Is there a complete gap above band 3 of a body-centred tetragonal lattice with space group I4mm?

An atom in the infinite continuum has H = −∇² + V with

V = 2 (cos x cos z + cos y cos z) + 1.5 sin 2z.

The coordinates are the phases bᵢ·r of the conventional cell's reciprocal basis, so ∇² = ∂x² + ∂y² + 0.75∂z², with energies in units of ħ²b₁²/2m. Reciprocal vectors G = (h, j, l) have integer entries with h + j + l even, and |G|² = h² + j² + 0.75l². Bound Δ = min E₄(k) − max E₃(k), over the whole Brillouin zone of the primitive cell.

Bounds are rounded outwards (lower ones down, upper ones up), and squared distances are rounded up. Percentages and bounds on Δ come from the printed numbers, unless marked “before rounding” or “by slope”.

Term by term V ≥ −(2×2 + 1.5×1) = −5.5, and subdividing the cell proves V ≥ v = −4.78. Treated as separate oscillators (uncertified), the wells give Δ ≈ 1.7.

well at (in units of π) | per primitive cell | V | curvatures κ | quanta √(2κ) | lowest level
(0, 0, 0.85) | 1 | −4.78 | 1.79, 1.79, 6.29 | 1.89, 1.89, 3.55 | −1.12

Symmetry and time reversal leave 1/16 of the zone, a polyhedron with corners Γ = (0, 0, 0), (1/2, 1/2, 0), (1/2, 1/2, 1/2), (0, 0, 1), (7/8, 0, 0), (1/8, 0, 1), (7/8, 1/8, 0) and (1/8, 1/8, 1), where |k|² ≤ 25/32. Plane waves up to a cutoff give upper bounds. On the rest H(k) ≥ d(G) = (|G| − |k|max)² − 4.78. If every d exceeds 0.9, subtracting Σ V|G⟩⟨G|V/(d − 0.9) over them (Schur) gives a lower matrix, whose levels below 0.9 are lower bounds at every k. Where a coarse search puts the edges, the two matrices give:

G² up to | waves | least d | E₃ at Γ | E₄ at (0, 0, 1)
5 | 27 | (√5.75 − 0.884)² − 4.78 ≈ −2.5 | ≤ 0.285, no lower bound | ≤ 0.517, no lower bound
8 | 63 | (√9.75 − 0.884)² − 4.78 ≈ 0.2 | ≤ 0.068, no lower bound | ≤ 0.432, no lower bound
14 | 145 | (√15.75 − 0.884)² − 4.78 ≈ 4.7 | [0.0444, 0.0505] | [0.3705, 0.3764]
23.75 | 305 | (√25.75 − 0.884)² − 4.78 ≈ 12.8 | [0.048803, 0.048829] | [0.37315, 0.37359]

With 305 waves, the symmetry points and corners show that Δ ≤ 0.374 − 0.048 = 0.326:

k | levels for V = 0 | lower bands, roughly | E₃ | E₄
Γ | 0, 7/4 (×8) | −1.56, 0.05 | [0.048, 0.049] | [0.448, 0.449]
(1/2, 0, 1/2) | 7/16 (×2), 23/16 (×4) | −1.52, −0.23 | [0.010, 0.011] | [0.548, 0.549]
(1/2, 1/2, 0) | 1/2 (×2), 5/4 (×4) | −1.51, −0.28 | [−0.113, −0.112] | [0.727, 0.728]
(1/2, 1/2, 1/2) | 11/16 (×4) | −1.51, −0.21 | [−0.207, −0.206] | [0.669, 0.671]
(0, 0, 1) | 3/4 (×2), 1 (×4) | −1.51, −0.06 | [−0.058, −0.057] | [0.373, 0.374]
(7/8, 0, 0) | 0.77 (×3), 1.02 (×2) | −1.51, −0.10 | [−0.053, −0.052] | [0.399, 0.400]
(7/8, 1/8, 0) | 25/32 (×4) | −1.51, −0.11 | [−0.077, −0.076] | [0.437, 0.438]

In between, use that H(k) − |k|² is affine in k. Cut the domain into five cells and freeze the three lowest states of each centre. Their top Ritz value is at least E₃ and convex in k, so the corners prove E₃ ≤ 0.500:

corners | top Ritz value there
Γ, (0, 0, 1), (1/8, 0, 1), (1/8, 1/8, 1) | 0.481, −0.003, −0.011, −0.010
Γ, (1/2, 1/2, 0), (1/2, 1/2, 1/2), (7/8, 1/8, 0) | 0.476, −0.043, −0.005, 0.222
Γ, (1/2, 1/2, 1/2), (1/8, 0, 1), (1/8, 1/8, 1) | 0.484, 0.154, 0.135, 0.046
Γ, (1/2, 1/2, 1/2), (7/8, 0, 0), (1/8, 0, 1) | 0.383, 0.026, 0.480, 0.431
Γ, (1/2, 1/2, 1/2), (7/8, 0, 0), (7/8, 1/8, 0) | 0.500, 0.153, 0.153, 0.050

For E₄, cut the domain afresh, and in each cell add to the lower matrix a large multiple of the projector on the centre's three lowest states. That has rank three, so the least eigenvalue μ is still at most E₄. For any point c, μ − |k − c|² is concave in k, so its least value at the corners bounds the whole cell. With rounded entries this gives E₄ ≥ −0.092:

corners | μ there | c | squared distance to c | least difference
Γ, (0, 0, 1), (1/8, 0, 1), (1/8, 1/8, 1) | 0.418, 0.340, 0.371, 0.398 | (0, 0, 0.55) | 0.227, 0.152, 0.168, 0.184 | 0.188
Γ, (1/2, 1/2, 0), (1/2, 1/2, 1/2), (7/8, 1/8, 0) | 0.267, 0.695, 0.592, 0.391 | (0.37, 0.05, 0) | 0.140, 0.220, 0.407, 0.261 | 0.127
Γ, (1/2, 1/2, 1/2), (1/8, 0, 1), (1/8, 1/8, 1) | 0.372, 0.501, 0.296, 0.369 | (0.11, 0.04, 0.54) | 0.233, 0.365, 0.161, 0.167 | 0.135
Γ, (1/2, 1/2, 1/2), (7/8, 0, 0), (1/8, 0, 1) | 0.319, 0.586, 0.276, 0.203 | (0.46, 0, 0.51) | 0.407, 0.252, 0.368, 0.293 | −0.092
Γ, (1/2, 1/2, 1/2), (7/8, 0, 0), (7/8, 1/8, 0) | 0.269, 0.533, 0.342, 0.406 | (0.4, 0.02, 0.02) | 0.161, 0.414, 0.227, 0.237 | 0.108

Conversely, E₃ ≥ 0.048803 at Γ and E₄ ≤ 0.37359 at (0, 0, 1), so Δ ≤ 0.324787. The slack is the distance to that, as a share of its size. Now bisect the worst cell repeatedly, each half keeping its parent's bound if that is better. Here the corner values and distances aren't rounded. For comparison, the last column uses only that √(E + 4.78) has slope at most 1 in k, with at least as many cells.

cells | max E₃ ≤ | min E₄ ≥ | Δ ≥ | slack | time | Δ ≥, by slope
5 + 5 | 0.500 | −0.090 | −0.590 | 282% | 1.2 s | −5.380
8 + 8 | 0.480 | 0.117 | −0.363 | 212% | 2.3 s | −4.632
40 + 40 | 0.171 | 0.316 | 0.145 | 55% | 12 s | −2.444
200 + 200 | 0.074 | 0.372 | 0.298 | 8.2% | 54 s | −1.145
800 + 200 | 0.0500 | 0.3724 | 0.3224 | 0.73% | 83 s | −0.464

So 0.3224 ≤ Δ ≤ 0.324787, and the gap is complete. Before rounding, the cutoff's uncertainty in the two levels behind the upper bound makes up 21% of this interval. The cells that could still hold the edges are too spread out to locate them. The oscillator estimate is about 5.2 to 5.3 times the gap.

The same proof at other depths gives:

V scaled by | max E₃ | min E₄ | Δ
0.25 | [1.457, 1.461] | [0.846, 0.848] | [−0.615, −0.609]
0.5 | [1.052, 1.060] | [0.726, 0.728] | [−0.334, −0.324]
0.75 | [0.579, 0.594] | [0.570, 0.571] | [−0.024, −0.008]
1 | [0.048803, 0.0500] | [0.3724, 0.37359] | [0.3224, 0.324787]

The gap opens between 0.75 and 1 times this depth.